Delsarte–Yudin and Cohn–Woo three-point bounds for 41 particles on the sphere S⁴ with the long-range repulsion −r

N = 41 classical particles lie on the unit sphere in ℝ⁵, and r is the chord between two. The energy E sums −r over all 820 pairs, and E₀ is its minimum.

Bounds are rounded outwards (lower ones down, upper ones up). The percentages that pairs and triples leave or close come from the printed bounds.

With t = x·y = 1 − r²/2, a pair has f(t) = −(2 − 2t)^(1/2). The zonal polynomials of S⁴ are P₁ = t, P₂ = (5t² − 1)/4, P₃ = (7t³ − 3t)/4, P₄ = (21t⁴ − 14t² + 1)/8, P₅ = (33t⁵ − 30t³ + 5t)/8, P₆ = (429t⁶ − 495t⁴ + 135t² − 5)/64, … By the addition theorem, each structure factor S_k = 1 + (2/41) Σ_pairs P_k(t) is a sum of squares. For h = Σ c_k P_k,
E = 840.5 c₀ − 20.5 h(1) + Σ_pairs (f − h) + 20.5 Σ_(k≥1) c_k S_k,
so E₀ ≥ 840.5 c₀ − 20.5 h(1) if h ≤ f and c₁, c₂, … ≥ 0.

Where should h touch f? The uniform moments are ⟨t^j⟩ = 0, 1/5, 0, 3/35, 0, 1/21, … If S₁ to S_m vanished, a particle's 40 partners would have Σ t^j = 41⟨t^j⟩ − 1 = −1, 36/5, −1, 88/35, −1, 20/21, … up to j = m. Rule m, the Gauss or Radau quadrature for these sums, puts w partners at each root t of a polynomial. As f's derivatives are nonnegative, its Hermite interpolant there is an h ≤ f. Each has c_k ≥ 0, and proves E₀ ≥ 20.5 Σ w f. The last column is the rule's own 1 + Σ w P_(m+1)(t), which no real configuration can make negative. All entries are calculated from the unrounded t and w.
m | polynomial | t (w) | f(t) | lower bound | S_(m+1)
1 | 40t + 1 | −1/40 (40) | −1.432 | −1174.1 | −9.0
2 | (t + 1)(195t − 31) | −1 (6.35), 0.159 (33.65) | −2.000, −1.297 | −1155.01 | −9.1
3 | 175t² + 20t − 31 | −0.482 (18.49), 0.368 (21.51) | −1.722, −1.125 | −1148.42 | −3.0
4 | (t + 1)(217t² − 22t − 31) | −1 (1.66), −0.331 (20.86), 0.432 (17.48) | −2.000, −1.631, −1.066 | −1147.522 | −2.0
5 | 147t³ + 70t² − 43t − 10 | −0.746 (5.73), −0.196 (19.17), 0.466 (15.1) | −1.869, −1.546, −1.034 | −1147.2971 | 1.3
At m = 6, the rule has a root outside (−1, 1). Rule 5 has S₇ = 3.7, S₈ = 0.50, S₉ = −0.91, S₁₀ = 1.4, S₁₁ = 1.3. Imposing S_k ≥ 0 up to k = 20 gives −1147.2821.

For an explicit h of degree 5, round the nodes to −0.75, −0.75, −0.2, −0.2, 0.45, 0.45 (doubled where h is tangent). Calculated unrounded and shown to 7 decimals, f's divided differences are
order 0: −1.8708287, −1.8708287, −1.5491933, −1.5491933, −1.0488088, −1.0488088
order 1: 0.5345225, 0.5847916, 0.6454972, 0.7698223, 0.9534626
order 2: 0.0913983, 0.1103739, 0.1912693, 0.2825235
order 3: 0.0345012, 0.0674128, 0.1403911
order 4: 0.0274264, 0.0608152
order 5: 0.027824
h = −1.8708287 + 0.5345225(t + 0.75) + 0.0913983(t + 0.75)² + 0.0345012(t + 0.75)²(t + 0.2) + 0.0274264(t + 0.75)²(t + 0.2)² + 0.027824(t + 0.75)²(t + 0.2)²(t − 0.45)
= −1.4143085 + 0.7062513t + 0.1759041t² + 0.0962801t³ + 0.0677712t⁴ + 0.027824t⁵
= −1.3733187 + 0.754139 P₁ + 0.1768679 P₂ + 0.0694713 P₃ + 0.0258176 P₄ + 0.0067452 P₅.
Here f − h = (t + 0.75)²(t + 0.2)²(t − 0.45)² f⁽⁶⁾(ξ)/720 ≥ 0, h(1) = −0.3402777 and E₀ ≥ −1147.299.

Could real particles follow rule 5? Call its shells A, B, C. The polynomials ℓ_a = Σ ℓ_ak P_k that are 1 on shell a and 0 on the others are 0.1632 − 0.4047 P₁ + 1.1998 P₂, 0.405 − 0.7703 P₁ − 2.1979 P₂, 0.4318 + 1.1751 P₁ + 0.9981 P₂. Sums of their products would be uniform averages, so a pair in shell c, at t, would carry 41 Σ ℓ_ak ℓ_bk P_k(t)/n_k − ℓ_a(1)δ_bc − ℓ_b(1)δ_ac triangles with the other sides a and b, where n_k = 1, 5, 14 counts harmonics. The table uses the unrounded t and ℓ, and takes each triangle on one of its sides.
ab on c | Gram determinant | count
AA on A | −1.5 | 0.053
AB on A | −0.37 | −0.077
AC on A | 0.188 | 4.757
BB on A | 0.31 | 9.402
BC on A | 0.324 | 9.844
CC on A | −0.314 | 0.497
BB on B | 0.87 | 8.04
BC on B | 0.742 | 7.317
CC on B | 0.443 | 4.837
CC on C | 0.551 | 7.768
The count is negative for AB on A. The count is positive, although a negative determinant forbids the triangle, for AA on A and CC on A.

For three distinct particles x, y, z let u = x·y, v = x·z, p = y·z − uv and q = (1 − u²)(1 − v²). The zonal polynomials of the azimuths about x become Q₀ = 1, Q₁ = p, Q₂ = (4p² − q)/3, Q₃ = 2p³ − pq, Q₄ = (16p⁴ − 12p²q + q²)/5, Q₅ = (16p⁵ − 16p³q + 3pq²)/3, … Averaged over triples, M_k[i, j] = 39⟨u^i v^j Q_k⟩ + ⟨u^(i+j) (1 − u²)^k⟩ is positive semidefinite, by the same addition theorem, and the Gram determinant requires q ≥ p². A semidefinite program adds this up to total degree D, and interval arithmetic verifies its bound.
D | moments | nearest shells t (w) with w > 0.06, uncertified | lower bound | seconds
10 | 66 | −0.78 (4.3), −0.38 (8.1), −0.11 (13), 0.47 (14.6) | −1147.2820 | 0.3
12 | 101 | −0.79 (4.2), −0.39 (7.3), −0.13 (13.5), 0.2 (0.6), 0.47 (14.4) | −1147.2798 | 1.3
14 | 146 | …, −0.58 (2.5), −0.32 (8), −0.11 (11.3), 0.4 (3.6), 0.49 (11.2) | −1147.2740 | 6.1
16 | 203 | …, −0.35 (6.4), −0.19 (8.8), −0.02 (5), 0.44 (8.3), 0.51 (6.3) | −1147.2671 | 24

The best of 1000 numerical descents has, numerically, 41 inequivalent sites, with t from −0.886 to 0.590. Its verified energy gives −1147.2671 ≤ E₀ ≤ −1147.2273. Random positions average −1124.57, so the correlation energy (the amount that the upper bound saves) is 22.66. Pairs alone leave 0.24% of the correlation energy. Triples close 0.2% of that at D = 10, 4.2% at D = 12, 14.8% at D = 14 and 27.4% at D = 16, leaving 0.18%.

At D = 16 the gain over pairs (uncertified) falls to 92% without M₀, 21% without M₁, 32% without M₂, 40% without M₃, 79% without M₄ and 72% without M₅. It stays above 95% without q ≥ p². These tests don't cover the other constraints. S₁ to S₉ are 0, 0, 0, 0.0015, 0, 1.7, 2.9, 0.54, 0.12 in the relaxed optimum (where 0 means under 10⁻⁴) and 2.6×10⁻¹⁰, 7.6×10⁻⁶, 0.00045, 0.0050, 0.078, 1.9, 2.4, 0.51, 0.46 in the trial. On the trial, the certificate's slack comes from penalized triangles (23%), M₂ (20%), M₃ (14%), M₄ (14%), M₅ (13%) and smaller terms (16%). No pair's slack can exceed the gap, so interval bounds on it show that a ground state has every r ≥ 0.19.